Bottom of the lowest band, from local energies, in a body-centred cubic lattice with space group I4₁32

A particle in the infinite continuum has H = −∇² + V, where

V = 0.1 C₁
C₁ = sin(x + y) + sin(x − y) + cyclic

Lengths are in units of a/2π and energies of (2πħ/a)²/2m, for a cube of side a. Reciprocal vectors G = (h, j, l) have integer entries with h + j + l even, and |G|² = h² + j² + l². Bound the least energy E₀, which is measured from V's mean. “+ cyclic” adds the two images, under x → y → z → x, of all the terms before it in its sum.

Bounds are rounded outwards (lower ones down, upper ones up). Percentages come from the printed numbers.

Term by term V ≥ −(0.1×6) = −0.6, and subdividing the cell proves V ≥ v = −0.301. To improve on E₀ ≥ −0.301, write H = (∇ + ∇S)†·(∇ + ∇S) + ε, with S real and periodic. Here ε = V + ∇²S − |∇S|² is the local energy of exp(−S). The first term is nonnegative and annihilates exp(−S), so min ε ≤ E₀ ≤ max ε (Barta).

Build S from C₁. Each symmetrized wave C below has −∇²C = tC, so its coefficient in ∇Cᵢ·∇Cⱼ is that in CᵢCⱼ times (tᵢ + tⱼ − t)/2.

wave | t | size at most
C₁ | 2 | 6
C₂ = sin 2x cos y sin z + cyclic | 6 | 3
C₃ = cos(2x + 2y) + cos(2x − 2y) + cyclic | 8 | 6

C₁² = 3 + 4 C₂ − (1/2) C₃, so |∇C₁|² = 6 − 4 C₂ + C₃

For S = s₁C₁, ε has mean −6 s₁², and its terms include C₁ times 0.1 − 2 s₁.

The coefficient 0.05 would make ∇²S cancel V. Taking just that, S = 0.05 C₁ gives
ε = −0.015 + 0.01 C₂ − 0.0025 C₃.
The waves add up to at most 0.04500 in size, so E₀ ≥ −0.0600.

Tuned for the true minimum, S = 0.048 C₁ gives
ε = −0.013824 + 0.004 C₁ + 0.009216 C₂ − 0.002304 C₃.
At (0, 0, 0), ε ≈ −0.0276, and subdivision proves −0.0290 ≤ ε ≤ 0.013 everywhere.

Since min ε is concave in S, it can be maximized numerically, and then proved by subdivision. The listed waves join S in order of their terms' sizes in the last ε above. The shortfall is measured from the upper end of −0.0149159 ≤ E₀ ≤ −0.0149158, which Ritz's method and a Schur complement give in 755 fully symmetric functions (the ground state is positive, so it has that symmetry).

waves in S | rounded coefficient of C₁ | E₀ ≥ | relative shortfall | time
C₁ | 0.048 | −0.0290 | 94% | 67 ms
+ C₂, C₃ | 0.050 | −0.01549 | 3.8% | 2.2 s
+ 3 more from the previous row's ε | 0.050 | −0.01533 | 2.8% | 0.5 s
+ 6 more from the previous row's ε | 0.050 | −0.014932 | 0.11% | 0.98 s

Second-order perturbation theory gives −0.1²×3/2 ≈ −0.01500, which is provably too low, by about 0.56% of |E₀|.

Scale V by λ, and compare the first row's bound and relative shortfall with those of the Schur complement on the 2 functions of least t, which lowers λV among the rest to a floor proved afresh for each λ. Barta's bounds use the unrounded coefficients.

λ | E₀ at most | floor of λV | rounded coefficient in S | Barta | Schur
1 | −0.0149158 | −0.301 | 0.048 | −0.0290 (94%) | −0.0149173 (0.010%)
4 | −0.2216 | −1.21 | 0.15 | −0.352 (59%) | −0.2230 (0.63%)
16 | −2.20 | −4.81 | 0.38 | −2.66 (21%) | −2.53 (15%)

The Schur bound is the higher at each of these depths.